Free energy of the two-species Widom–Rowlinson gas on the diamond lattice

The infinite diamond lattice has sites A and B in each cell (x,y,z). The bonds are A–B, A–B(−1,0,0), A–B(0,−1,0), A–B(0,0,−1) and their translates, where a bare letter means cell 0. Each site is empty (0, with n = 0) or holds a particle a or b (n = 1). cᵢⱼ is 1 for two particles of different species and otherwise 0. The Boltzmann weight has a factor (1 − cᵢⱼ) for each bond and (1/2)^nᵢ for each site. Z sums these weights on a box of N sites with free boundaries. Bound p = lim (ln Z)/N, which is −βf per site.

Bounds are rounded outwards (lower ones down, upper ones up), and the gaps between them come from the printed numbers.

Give the states 0, a, b independent probabilities (1, 0, 0) on A; (1/2, 1/4, 1/4) on B, which breaks no exclusion. By Gibbs–Bogoliubov, p is at least any state's entropy plus its mean log weight, here 0.51986 + (1/4) ln(1/2), so p ≥ 0.3465.

Order the sites by z, then y, then x, then letter, and write the weight as a product of one factor W per site, which depends on that site and on a few earlier ones, its shield. Summing over the last site turns its W into a number R(shield), and so on backwards, so each site multiplies Z by between min R and max R. Moving a positive factor from some sites in one W to their translates in another leaves p unchanged, and can make R more even. Each site is numbered 0, and its shield 1, 2, … is the first k of its list, but always includes those before the semicolon, with which it interacts.
A: B(−1,0,0), B(0,−1,0), B(0,0,−1); B(1,−1,0), B(0,1,−1), B(1,0,−1), B(1,1,−1), B(2,−1,0)
B: A; B(1,−1,0), B(0,1,−1), B(1,0,−1), B(−1,0,0), B(1,1,−1), B(2,−1,0), B(0,2,−1)
Shield states are listed up to permuting the species. States that break an exclusion within the shield cannot occur, and are left out.

With nothing moved, only the sites that interact with site 0 matter.
A: W = (1 − c₀₁)(1 − c₀₂)(1 − c₀₃) · (1/2)^n₀, so R(000) = 1 + 2×1/2 = 2, R(0ab) = R(a0b) = R(aab) = R(ab0) = R(aba) = R(abb) = 1, and otherwise R = 3/2.
B: W = (1 − c₀₁) · (1/2)^n₀, so R(0) = 1 + 2×1/2 = 2, R(a) = 1 + 1/2 = 3/2.
Hence 1 × 3/2 ≤ e^(2p) ≤ 2 × 2, and 0.202 ≤ p ≤ 0.694.

At k = 1, move factors from 1 of A to 0 of B; 2 of A to 0 of B; 3 of A to 0 of B and 1 of B to 0 of A.
A: W = (1 − c₀₁)(1 − c₀₂)(1 − c₀₃) · (1/2)^n₀ · (11/10)^(n₁ + n₂ + n₃) · (7/9)^n₀, so R(000) = 1 + 2×0.389 = 1.778, R(00a) = R(0a0) = R(a00) = 1.100 + 0.428 = 1.528, R(0aa) = R(a0a) = R(aa0) = 1.210 + 0.471 = 1.681, R(0ab) = R(a0b) = R(ab0) = 1.210, R(aaa) = 1.331 + 0.518 = 1.849, R(aab) = R(aba) = R(abb) = 1.331.
B: W = (1 − c₀₁) · (1/2)^n₀ · (10/11)^(3n₀) · (9/7)^n₁, so R(0) = 1 + 2×0.3757 ≈ 1.751, R(a) = 1.286 + 0.483 = 1.769.
Hence, rounding outwards, 1.210 × 1.751 ≤ e^(2p) ≤ 1.849 × 1.769, and 0.375 ≤ p ≤ 0.593.

Next, arbitrary moved factors are optimized for each side separately, the lower one by a local search. The upper bound is then the Markov entropy decomposition, which replaces the entropy per site by that of a site given its shield. Gaps are relative to Δ ≈ 0.509, the midpoint of the best bounds.
k | shield states | p ≥ | p ≤ | gap/Δ | time
1 | 16 | 0.476 | 0.578 | 20% | 0.2 s
2 | 19 | 0.480 | 0.545 | 13% | 0.2 s
3 | 28 | 0.480 | 0.545 | 13% | 0.2 s
4 | 82 | 0.497 | 0.516 | 3.7% | 0.2 s
5 | 217 | 0.499 | 0.515 | 3.1% | 0.4 s
6 | 649 | 0.5041 | 0.5126 | 1.7% | 0.7 s
7 | 1,945 | 0.5043 | 0.5125 | 1.6% | 2 s
8 | 5,833 | 0.5046 | 0.5125 | 1.6% | 9 s

Adding B(1,−1,0) for A and B(1,0,−1) for B at k = 4 divides the gap by 3.4, while adding B(0,1,−1) for B at k = 3 doesn't change it to the digits shown. The Bethe approximation, 0.5070, is not excluded by the bounds. At k = 5, the upper bound is 0.694 with nothing moved, 0.578 with one-site factors, 0.520 with pairs and 0.515 with triples, as with all factors.

The local distribution that attains the k = 8 upper bound has, uncertified, ⟨nᵢ⟩ = 0.324, against 0.250 in the product state. With the weight (1/2)^(nᵢ) changed to w^(nᵢ), w = 2/5 gives p ≤ 0.4438 and w = 5/8 gives p ≤ 0.5887. As p is convex in ln w, with slope ⟨nᵢ⟩, chords to p ≥ 0.5046 prove 0.27 ≤ ⟨nᵢ⟩ ≤ 0.38, averaged over sites. For the entropy s = p − ⟨nᵢ⟩ ln(1/2) that means 0.691 ≤ s ≤ 0.776, out of ln 3 = 1.099.